The order of the low levels of B₃¹³⁺ (line, R = 1 bohr)

Two electrons move in the continuum around fixed nuclei: B(1), B(2) and B(3) lie on a line in that order, with spacing R, where R = 1. In atomic units Ĥ = h₁ + h₂ + 1/r₁₂, with h = −∇²/2 − 5/r_B(1) − 5/r_B(2) − 5/r_B(3). Energies omit the nuclear repulsion, 2·25/1 + 25/2 = 62.5. The point group is D∞h, of whose rotations about the z axis only multiples of 45° are used to sort the states. Levels are numbered 1¹Σg⁺, 2¹Σg⁺, … in each sector. How much of their order can be proved?

Bounds are rounded outwards (lower ones down, upper ones up). Gaps come from the printed numbers.

The states of h below −5.65 are counted by the eigenvalues above 1 of its Birman–Schwinger kernel. Expanding that in 1950 Sturmians, with a bound on the rest, shows that eigenvalue number 25 is at most 0.972, so there are only 24: 6×σg + 4×σu + 3×πu + 2×πg + δg + δu. Gaussian orbitals |i⟩ approximate those, and πg + 2×πu + 3×σg + 3×σu more allow for correlation. Bounds on their residuals prove h ≥ Σ eᵢ|i⟩⟨i| − 5.65(1 − P), where P projects on all 36. These are the main ones used below, with their radius about the centre of charge, their mean inverse distance from each kind of centre (which shows where they sit) and their e:

orbital | √⟨r²⟩ | ⟨1/r_B(1)⟩ | ⟨1/r_B(2)⟩ | e
1σg | 0.417 | 1.10 | 4.69 | −22.651
1σu | 1.01 | 2.71 | 1.06 | −20.152
2σg | 0.999 | 2.68 | 1.44 | −19.796
1πu | 0.842 | 0.93 | 1.53 | −11.806
2σu | 0.82 | 1.35 | 1.69 | −11.512
3σg | 0.98 | 0.99 | 1.74 | −10.493
1πg | 1.1 | 1.05 | 1.00 | −9.784

Without repulsion a configuration has its bare energy, the sum of its e. A state with an electron outside P is only known to lie above −22.651 − 5.65 = −28.301, a ceiling on every bound from these orbitals. Bazley's projection restores part of the repulsion: by Cauchy–Schwarz, 1/r₁₂ is at least the operator that is (Q r₁₂ Q)⁻¹ on a set Q of configurations and 0 elsewhere, so that replacement lowers every level. Here Q holds all 1296 products, and the true Ĥ in the same space gives upper bounds (17 s). Each gap is relative to the level's distance below the one-electron ion at −22.646.

level | leading configuration (uncertified) | its bare energy | lower | upper | gap
1¹Σg⁺ | (1σg)² 85% | −22.651 − 22.651 = −45.302 | −43.015 | −42.857 | 0.78%
1³Σu⁺ | 1σg 1σu over 99% | −22.651 − 20.152 = −42.803 | −41.829 | −41.815 | 0.073%
1¹Σu⁺ | 1σg 1σu 98% | −22.651 − 20.152 = −42.803 | −41.668 | −41.644 | 0.13%
1³Σg⁺ | 1σg 2σg over 99% | −22.651 − 19.796 = −42.447 | −41.433 | −41.417 | 0.085%
2¹Σg⁺ | 1σg 2σg 81% | −22.651 − 19.796 = −42.447 | −40.959 | −40.797 | 0.89%
3¹Σg⁺ | (1σu)² 59% | −20.152 − 20.152 = −40.304 | −39.382 | −39.353 | 0.17%
2³Σu⁺ | 1σu 2σg over 99% | −20.152 − 19.796 = −39.948 | −39.365 | −39.354 | 0.066%
2¹Σu⁺ | 1σu 2σg 97% | −20.152 − 19.796 = −39.948 | −37.357 | −37.059 | 2.1%
4¹Σg⁺ | (2σg)² 61% | −19.796 − 19.796 = −39.592 | −37.302 | −37.010 | 2.0%
1³Πu | 1σg 1πu 99% | −22.651 − 11.806 = −34.457 | −33.222 | −33.186 | 0.34%
1¹Πu | 1σg 1πu 97% | −22.651 − 11.806 = −34.457 | −33.074 | −32.985 | 0.86%
3³Σu⁺ | 1σg 2σu 99% | −22.651 − 11.512 = −34.163 | −32.841 | −32.797 | 0.43%
3¹Σu⁺ | 1σg 2σu 98% | −22.651 − 11.512 = −34.163 | −32.608 | −32.472 | 1.4%
2³Σg⁺ | 1σg 3σg 98% | −22.651 − 10.493 = −33.144 | −32.028 | −32.002 | 0.28%
5¹Σg⁺ | 1σg 3σg 95% | −22.651 − 10.493 = −33.144 | −31.836 | −31.730 | 1.2%
1¹Πg | 1σg 1πg 91% | −22.651 − 9.784 = −32.435 | −31.515 | −31.471 | 0.50%
1³Πg | 1σg 1πg 97% | −22.651 − 9.784 = −32.435 | −31.510 | −31.469 | 0.46%
2³Πg | 1σu 1πu 96% | −20.152 − 11.806 = −31.958 | −31.065 | −31.047 | 0.21%
2¹Πg | 1σu 1πu 90% | −20.152 − 11.806 = −31.958 | −31.019 | −30.983 | 0.43%
2³Πu | 2σg 1πu 97% | −19.796 − 11.806 = −31.602 | −30.700 | −30.681 | 0.24%
2¹Πu | 2σg 1πu 95% | −19.796 − 11.806 = −31.602 | −30.695 | −30.672 | 0.29%
3³Σg⁺ | 1σu 2σu 95% | −20.152 − 11.512 = −31.664 | −30.682 | −30.658 | 0.30%

The same calculation puts every other level at −30.547 or above, so exactly 8·1 + 4·2 + 6·3 + 4·6 = 58 states lie lower, counting each level's spin and spatial degeneracy. The proved order is 1¹Σg⁺ < 1³Σu⁺ < 1¹Σu⁺ < 1³Σg⁺ < 2¹Σg⁺ < {3¹Σg⁺, 2³Σu⁺} < {2¹Σu⁺, 4¹Σg⁺} < 1³Πu < 1¹Πu < 3³Σu⁺ < 3¹Σu⁺ < 2³Σg⁺ < 5¹Σg⁺ < {1¹Πg, 1³Πg} < 2³Πg < 2¹Πg < {2³Πu, 2¹Πu, 3³Σg⁺}, with overlapping enclosures in braces.

Separate Temple–Lehmann bounds with correlated Gaussians narrow 1¹Σg⁺ to [−42.86436, −42.864094], 1³Σu⁺ to [−41.815868, −41.815647], 1¹Σu⁺ to [−41.6458714, −41.6457732], 2¹Σg⁺ to [−40.80591, −40.80547], 3¹Σg⁺ to [−39.35556, −39.35500] and 4¹Σg⁺ to [−37.02686, −37.02602]. That sharpens the order to 1¹Σg⁺ < 1³Σu⁺ < 1¹Σu⁺ < 1³Σg⁺ < 2¹Σg⁺ < {2³Σu⁺, 3¹Σg⁺} < 2¹Σu⁺ < 4¹Σg⁺ < 1³Πu < 1¹Πu < 3³Σu⁺ < 3¹Σu⁺ < 2³Σg⁺ < 5¹Σg⁺ < {1¹Πg, 1³Πg} < 2³Πg < 2¹Πg < {2³Πu, 2¹Πu, 3³Σg⁺}.

Where one configuration makes up at least half of both a triplet and a singlet of the same symmetry, the best of these enclosures test Hund's rule. The means are those of the pure configuration in each spin:

configuration | levels | ⟨r₁₂⟩ | ⟨1/r₁₂⟩ | singlet − triplet | lower level
1σg 1σu | 1³Σu⁺, 1¹Σu⁺ | 1.11, 0.974 | 0.996, 1.23 | [0.1697756, 0.1700948] | triplet
1σg 2σg | 1³Σg⁺, 2¹Σg⁺ | 1.05, 0.986 | 1.03, 1.48 | [0.61109, 0.62753] | triplet
1σu 2σg | 2³Σu⁺, 2¹Σu⁺ | 1.88, 0.496 | 0.578, 2.96 | [1.997, 2.306] | triplet
1σg 1πu | 1³Πu, 1¹Πu | 0.905, 0.829 | 1.31, 1.57 | [0.112, 0.237] | triplet
1σg 2σu | 3³Σu⁺, 3¹Σu⁺ | 0.861, 0.796 | 1.40, 1.76 | [0.189, 0.369] | triplet
1σg 3σg | 2³Σg⁺, 5¹Σg⁺ | 0.997, 0.976 | 1.17, 1.50 | [0.166, 0.298] | triplet
1σg 1πg | 1³Πg, 1¹Πg | 1.15, 1.15 | 0.988, 1.02 | [−0.046, 0.039] | undecided
1σu 1πu | 2³Πg, 2¹Πg | 1.24, 1.24 | 0.931, 0.983 | [0.028, 0.082] | triplet
2σg 1πu | 2³Πu, 2¹Πu | 1.23, 1.22 | 0.960, 1.00 | [−0.014, 0.028] | undecided